Seven quantum particles joined as a network of 11 bonds: bounds from springs

Seven distinguishable particles of mass 1, except that number 3 has mass 10, move in the three-dimensional continuum at zero total momentum. They are bonded along 12, 13, 25, 26, 27, 34, 35, 36, 37, 45, 56, and H = Σpᵢ²/2mᵢ + Σ_bonds v(r), with ħ = 1. Bound the ground-state energy E for v = ln r and v = r³.

Bounds are rounded outwards (lower ones down, upper ones up), and the constants in their formulas in the safe direction. Percentages come from the printed numbers.

If the kinetic energy is at least Σap², with each p conjugate to its bond, then E is at least the sum of the lowest levels e(a) of ap² + v. The naive split divides each particle's 1/2m equally among its bonds. Any springs kr²/2 on the bonds give a split that wastes nothing: if their ground state has ⟨r²⟩ = (3/2)D on a bond, then a = kD²/2 and p = Σₗ⟨rₗ·r⟩pₗ/⟨r²⟩ (optimized Hall–Post). In the tables D, a and e are rounded down in turn, and sums count each bond of a row. For k = 1 the normal modes' z = ω² solve (z − 2)(10z⁵ − 155z⁴ + 890z³ − 2344z² + 2842z − 1280) = 0, and are 1.24, 1.63, 2, 2.46, 4.70, 5.47, so Σω = ΣD ≈ 9.880.
bonds | naive a | D | a
12, 27 | 1/4 + 1/8 = 3/8 | 1.08088 | 0.58415
13, 37 | 1/4 + 1/100 = 13/50 | 0.81347 | 0.33086
25 | 1/8 + 1/8 = 1/4 | 0.94376 | 0.44534
26 | 1/8 + 1/6 = 7/24 | 0.98078 | 0.48096
34 | 1/100 + 1/4 = 13/50 | 0.80403 | 0.32323
35 | 1/100 + 1/8 = 27/200 | 0.63108 | 0.19913
36 | 1/100 + 1/6 = 53/300 | 0.70066 | 0.24546
45 | 1/4 + 1/8 = 3/8 | 1.06692 | 0.56915
56 | 1/8 + 1/6 = 7/24 | 0.96410 | 0.46474

For v = ln r, scaling gives e(a) ≥ 1.04433 + (ln a)/2. The best springs obey k ∝ 1/D, solved by iteration (0.06 s) and rounded.
bond | naive e | e at k = 1 | tuned k | D | a | e
12 (×2) | 0.5539 | 0.7755 | 0.5 | 1.4391 | 0.5177 | 0.7151
13 (×2) | 0.3707 | 0.4913 | 0.71 | 1.0147 | 0.3655 | 0.5410
25 | 0.3511 | 0.6398 | 0.6 | 1.1973 | 0.4300 | 0.6223
26 | 0.4282 | 0.6783 | 0.58 | 1.2488 | 0.4522 | 0.6475
34 | 0.3707 | 0.4796 | 0.74 | 0.9741 | 0.3510 | 0.5208
35 | 0.0430 | 0.2374 | 1 | 0.7206 | 0.2596 | 0.3700
36 | 0.1775 | 0.3420 | 0.89 | 0.8078 | 0.2903 | 0.4259
45 | 0.5539 | 0.7625 | 0.54 | 1.3414 | 0.4858 | 0.6833
56 | 0.4282 | 0.6611 | 0.62 | 1.1655 | 0.4211 | 0.6118
Summing over bonds gives E ≥ 4.2018 (naive), 6.3343 (k = 1) and 6.3938 (tuned k). Parabolas α + 0.855 kr²/2 that touch v lie above it, so envelope theory gives Σα + (3/2)Σω ≤ −2.3190 + 11.8956 × √0.855, and E ≤ 8.6805. A Gaussian with variances sD has ⟨H⟩ ≤ 2.9739/s + 5.5 ln s + 4.5328, so E ≤ 6.6510 at s = 0.541. Write it as exp(−ρ²/4s). Any function of this hyperradius ρ sees at most −0.66087∇² + 11 ln ρ − 11.053 in 18 dimensions, the operator that reproduces those terms, so E ≤ 6.6004.
Thus 6.3938 ≤ E ≤ 6.6004. Relative to ⟨T⟩ = 5.5, the three splits fall short by 44%, 4.8% and 3.8%, and the envelope misses by 38%. Tuning the springs closes 22% of the gap left at k = 1.

For v = r³, scaling gives e(a) ≥ 3.45056 a^(3/5). The best springs obey k ∝ √D, solved by iteration (0.06 s) and rounded.
bond | naive e | e at k = 1 | tuned k | D | a | e
12 (×2) | 1.915 | 2.4992 | 1 | 1.10148 | 0.60662 | 2.5564
13 (×2) | 1.537 | 1.7769 | 0.88 | 0.84999 | 0.31789 | 1.7348
25 | 1.501 | 2.1237 | 0.94 | 0.97584 | 0.44756 | 2.1301
26 | 1.647 | 2.2241 | 0.96 | 1.01132 | 0.49092 | 2.2516
34 | 1.537 | 1.7522 | 0.88 | 0.84236 | 0.31221 | 1.7161
35 | 1.037 | 1.3103 | 0.78 | 0.67381 | 0.17706 | 1.2211
36 | 1.219 | 1.4855 | 0.82 | 0.74607 | 0.22821 | 1.4219
45 | 1.915 | 2.4605 | 1 | 1.09605 | 0.60066 | 2.5413
56 | 1.647 | 2.1787 | 0.96 | 1.00423 | 0.48406 | 2.2326
Summing over bonds gives E ≥ 17.407 (naive), 22.0872 (k = 1) and 22.0971 (tuned k). Parabolas α + 2.94 kr²/2 that touch v lie below it, so envelope theory gives Σα + (3/2)Σω ≥ −4.081 + 14.288 × √2.94, and E ≥ 20.417. A Gaussian with variances sD has ⟨H⟩ ≤ 3.5723/s + 63.735 s^(3/2), so E ≤ 22.173 at s = 0.269. Functions of its hyperradius see at most −0.79385∇² + 0.80171 ρ³ in 18 dimensions, so E ≤ 22.154.
Thus 22.0971 ≤ E ≤ 22.154. Relative to the best upper bound, the three splits fall short by 21%, 0.30% and 0.26%, and the envelope misses by 7.8%. Tuning the springs closes 15% of the gap left at k = 1.